The one-dimensional exponential model of [Be–H–H]³⁺

Three electrons on a continuous line repel by w(r) = exp(−r/2), in atomic units. Fixed nuclei of charges 4, 1 and 1 at x = −2.25, −0.25 and 2.25 attract each with v(x) = −4 exp(−|x + 2.25|/2) − exp(−|x + 0.25|/2) − exp(−|x − 2.25|/2). E is the lowest doublet. Nuclear repulsion is not included.

Bounds, including those on v, orbital energies and Onsager's cost, are rounded outwards (lower ones down, upper ones up). Gaps and the percentage recovered come from the printed numbers.

Cutting the line at ±9 with Neumann conditions can only lower E, and v ≥ −0.154 outside. With one, two or three electrons out there, their repulsion dropped and the rest bounded as below, the energy is at least −6.059 − 0.154 = −6.213, −3.381 − 2 × 0.154 = −3.689 or −3 × 0.154 = −0.462. So a lower bound for |x| < 9 holds on the whole line, up to −6.213.

At the nuclei, v(−2.25) = −4 − exp(−1) − exp(−2.25) = −4.473, v(−0.25) = −4 exp(−1) − 1 − exp(−1.25) = −2.758 and v(2.25) = −4 exp(−2.25) − exp(−1.25) − 1 = −1.708. Inside the cuts, orbitals 1 to 5 have energies of at least −3.381, −2.324, −1.691, −1.280, −0.877. Dropping w gives E ≥ −2 × 3.381 − 2.324 = −9.086.

Onsager: w is positive definite, so the three electrons with countercharges 1.6, 0.8 and 0.2 at −2.25, −0.25 and 2.25 have energy ≥ 0, self-terms included. In place of their repulsion, v becomes −2.4 exp(−|x + 2.25|/2) − 0.2 exp(−|x + 0.25|/2) − 0.8 exp(−|x − 2.25|/2), at a cost of ½(3 + 1.6² + 0.8² + 0.2²)w(0) + 1.28w(2) + 0.16w(2.5) + 0.32w(4.5) ≤ 3.671. The new levels inside the cuts give E ≥ −2 × 1.784 − 1.046 − 3.671 = −8.285, recovering 51% of w's effect (about 1.58).

A preliminary trial state gives E ≤ −7.51. Bazley's inequality w ≥ P[P(w + c)⁻¹P]⁻¹P − c holds for any projection P and shift c > 0. If P keeps the orbital products with energy under the cutoff −7.51 + 3c, all others stay at or above −7.51, and a finite matrix gives the bound. Projected singly, the pairs in the orbitals (1,1,2), even or odd under exchange, would trade means for harmonic means:
pair | number | ⟨w⟩ | 1/⟨1/(w + 0.15)⟩ − 0.15
(1,1) even | 1 | 0.718 | 0.673
(1,2) odd | 1.5 | 0.524 − 0.081 ≈ 0.443 | 0.399
(1,2) even | 0.5 | 0.524 + 0.081 ≈ 0.605 | 0.527
First order is about −9.086 + 0.718 + 1.5 × 0.443 + 0.5 × 0.605 ≈ −7.401. The cutoff −7.06 keeps nine doublets and gives −7.546. The best trial state's main configurations in the first eight orbitals have these uncertified weights.
orbitals | energy | in that matrix's lowest state | in the best trial state
(1,1,2) | −2 × 3.381 − 2.324 = −9.086 | 0.8584 | 0.8427
(1,1,3) | −2 × 3.381 − 1.691 = −8.453 | 0.0938 | 0.0999
(1,1,4) | −2 × 3.381 − 1.280 = −8.042 | 0.0341 | 0.0393
(1,2,3) | −3.381 − 2.324 − 1.691 = −7.396 | 0.0114 | 0.0128
(1,2,4) | −3.381 − 2.324 − 1.280 = −6.985 | left out | 0.0015
(1,1,5) | −2 × 3.381 − 0.877 = −7.639 | 0.0012 | 0.0013
(1,2,2) | −3.381 − 2 × 2.324 = −8.029 | 0.0009 | 0.0006
all others | – | 0.0002 | 0.0019

Rayleigh–Ritz with walls at ±9 gives upper bounds, and gaps are relative to w's effect, 1.58.
c | cutoff | Neumann states | lower | upper | gap | time
0.15 | −7.06 | 9 | −7.546 | −7.503 | 2.7% | 80 ms
0.5 | −6.01 | 24 | −7.521 | −7.508 | 0.82% | 0.095 s
1 | −4.51 | 87 | −7.5141 | −7.5101 | 0.25% | 0.13 s
2 | −1.51 | 481 | −7.5118 | −7.5107 | 0.070% | 0.38 s
3 | 1.49 | 1338 | −7.51128 | −7.51085 | 0.027% | 2.1 s
With fewer states, Neumann cuts at ±4 give −7.598 inside but only −7.966 outside, and walls there give −7.427. Neumann cuts at ±6 give −7.513 inside and −6.745 outside, and walls there give −7.510. Altogether −7.51128 ≤ E ≤ −7.51085.

Moving the three nuclei gives:
spacings | nuclear repulsion | that plus E
1, 1.5 | 4w(1) + w(1.5) + 4w(2.5) = 4.0445 | [−4.5867, −4.5855]
1.5, 2 | 4w(1.5) + w(2) + 4w(3.5) = 2.9524 | [−5.0633, −5.0622]
2, 2.5 | 4w(2) + w(2.5) + 4w(4.5) = 2.179619 | [−5.33167, −5.33123]
2.5, 3 | 4w(2.5) + w(3) + 4w(5.5) = 1.6249 | [−5.48979, −5.48879]
3.5, 4 | 4w(3.5) + w(4) + 4w(7.5) = 0.9245 | [−5.6295, −5.6276]
The total falls at each step outwards.